Temple's inequality by Wick ordering in two dimensions

(a) A particle in two dimensions has H = −∇² + V with V = x⁴/10 + y⁴ + x² − 2xy + 4y² (ħ²/2m = 1). E₀ is its lowest energy. Enclose E₀ from the mean and variance of H in a Gaussian.
(b) As in (a), with V = x⁴/4 + y⁴ + x² − 2xy + 4y².
(c) As in (a), with V = x⁴/2 + y⁴ + x² − 2xy + 4y².

Bounds are rounded outwards (lower ones down, upper ones up), and energy variances are rounded up. Gaps and percentages come from the rounded numbers as printed.

(a) The ground state is unchanged by every reversal of coordinates that keeps V; let E₁ be the next such level. With V₀ = x² + y²,
  V − V₀ = (1/10)(x² − 5y²/2 − 5/4)² + (3/8)(y² − 1/6)² + (1/2)(xy − 1/2)² + (1/4)(x − 3y)² + y²/4 − 7/24
V₀'s first such excited state is the one that grows as x² times its Gaussian, at 1 + 1 + 2 + 2 = 6, so E₁ ≥ 6 − 7/24 > 57/10 = ρ. If E₁ ≥ ρ, then (H − E₀)(H − ρ) ≥ 0, so a state of mean energy η < ρ and variance σ² gives Temple's bounds η − σ²/(ρ − η) ≤ E₀ ≤ η.

If a Gaussian φ² gives x the variance α, the Wick powers :x²: = x² − α, :x³: = x³ − 3αx and :x⁴: = x⁴ − 6αx² + 3α² are orthogonal, with ⟨(:xⁿ:)²⟩ = n!αⁿ. Mixed powers are their products. In them, the constant term of Hφ/φ is η and the rest gives σ².

Take φ = e^(−x²/2 − y²), with variances (1/2, 1/4). Then
  Hφ/φ = x⁴/10 + y⁴ − 2xy + 3
    = (1/10):x⁴: + :y⁴: + (3/10):x²: − 2:xy: + (3/2):y²: + 261/80
  σ² = (1/10)²(3/2) + (3/32) + (3/10)²(1/2) + 2²(1/8) + (3/2)²(1/8) ≤ 0.935
with 53% of that from :xy:. So η = 261/80 and E₀ ≥ 261/80 − 0.935/(57/10 − 261/80) = 44911/15600 > 2.878.

Take φ = e^(−5x²/8 − 5y²/4), with variances (2/5, 1/5). Then
  Hφ/φ = x⁴/10 + y⁴ − 9x²/16 − 2xy − 9y²/4 + 15/4
    = (1/10):x⁴: + :y⁴: − (129/400):x²: − 2:xy: − (21/20):y²: + 3243/1000
  σ² = (1/10)²(384/625) + (24/625) + (129/400)²(8/25) + 2²(2/25) + (21/20)²(2/25) ≤ 0.487
with 66% of that from :xy:. So η = 3243/1000 and E₀ ≥ 3243/1000 − 0.487/(57/10 − 3243/1000) > 3.044.

So 3.044 ≤ E₀ ≤ 3.243, a gap of 6.3% of the zero-point energy. Numerically (uncertified) E₀ ≈ 3.1647. On the same scale the lower bounds 2.878 and 3.044 miss it by 9.1% and 3.8%, and the upper bounds 3.263 and 3.243 by 3.1% and 2.5%.

(b) With V₀ = 16x²/9 + 16y²/9,
  V − V₀ = (1/4)(x² − y² − 37/18)² + (3/4)(y² + 7/54)² + (1/2)(xy − 1)² + (1/4)(x − 2y)² − 1525/972
V₀'s first such excited state is the one that grows as x² times its Gaussian, at 4/3 + 4/3 + 8/3 + 8/3 = 8, so E₁ ≥ 8 − 1525/972 > 32/5 = ρ.

Take φ = e^(−x²/2 − y²), with variances (1/2, 1/4). Then
  Hφ/φ = x⁴/4 + y⁴ − 2xy + 3
    = (1/4):x⁴: + :y⁴: + (3/4):x²: − 2:xy: + (3/2):y²: + 27/8
  σ² = (1/4)²(3/2) + (3/32) + (3/4)²(1/2) + 2²(1/8) + (3/2)²(1/8) ≤ 1.25
with 40% of that from :xy:. So η = 27/8 and E₀ ≥ 27/8 − 1.25/(32/5 − 27/8) = 2867/968 > 2.961.

Take φ = e^(−5x²/8 − 5y²/4), with variances (2/5, 1/5). Then
  Hφ/φ = x⁴/4 + y⁴ − 9x²/16 − 2xy − 9y²/4 + 15/4
    = (1/4):x⁴: + :y⁴: + (3/80):x²: − 2:xy: − (21/20):y²: + 663/200
  σ² = (1/4)²(384/625) + (24/625) + (3/80)²(8/25) + 2²(2/25) + (21/20)²(2/25) ≤ 0.486
with 66% of that from :xy:. So η = 663/200 and E₀ ≥ 663/200 − 0.486/(32/5 − 663/200) > 3.157.

So 3.157 ≤ E₀ ≤ 3.315, a gap of 4.9% of the zero-point energy. Numerically (uncertified) E₀ ≈ 3.2499. On the same scale the lower bounds 2.961 and 3.157 miss it by 8.9% and 2.9%, and the upper bounds 3.375 and 3.315 by 3.8% and 2.0%.

(c) With V₀ = 9x²/4 + 9y²/4,
  V − V₀ = (1/2)(x² − y²/2 − 3/2)² + 7y⁴/8 + (1/2)(xy − 1)² + (1/4)(x − 2y)² − 13/8
V₀'s first such excited state is the one that grows as x² times its Gaussian, at 3/2 + 3/2 + 3 + 3 = 9, so E₁ ≥ 9 − 13/8 = 59/8 = ρ.

Take φ = e^(−x² − y²), with variances (1/4, 1/4). Then
  Hφ/φ = x⁴/2 + y⁴ − 3x² − 2xy + 4
    = (1/2):x⁴: + :y⁴: − (9/4):x²: − 2:xy: + (3/2):y²: + 113/32
  σ² = (1/2)²(3/32) + (3/32) + (9/4)²(1/8) + 2²(1/16) + (3/2)²(1/8) ≤ 1.29
with 49% of that from :x²:. So η = 113/32 and E₀ ≥ 113/32 − 1.29/(59/8 − 113/32) > 3.195.

Take φ = e^(−3x²/4 − 5y²/4), with variances (1/3, 1/5). Then
  Hφ/φ = x⁴/2 + y⁴ − 5x²/4 − 2xy − 9y²/4 + 4
    = (1/2):x⁴: + :y⁴: − (1/4):x²: − 2:xy: − (21/20):y²: + 171/50
  σ² = (1/2)²(8/27) + (24/625) + (1/4)²(2/9) + 2²(1/15) + (21/20)²(2/25) ≤ 0.482
with 55% of that from :xy:. So η = 171/50 and E₀ ≥ 171/50 − 0.482/(59/8 − 171/50) > 3.298.

So 3.298 ≤ E₀ ≤ 3.420, a gap of 3.6% of the zero-point energy. Numerically (uncertified) E₀ ≈ 3.3578. On the same scale the lower bounds 3.195 and 3.298 miss it by 4.8% and 1.8%, and the upper bounds 3.532 and 3.420 by 5.2% and 1.9%.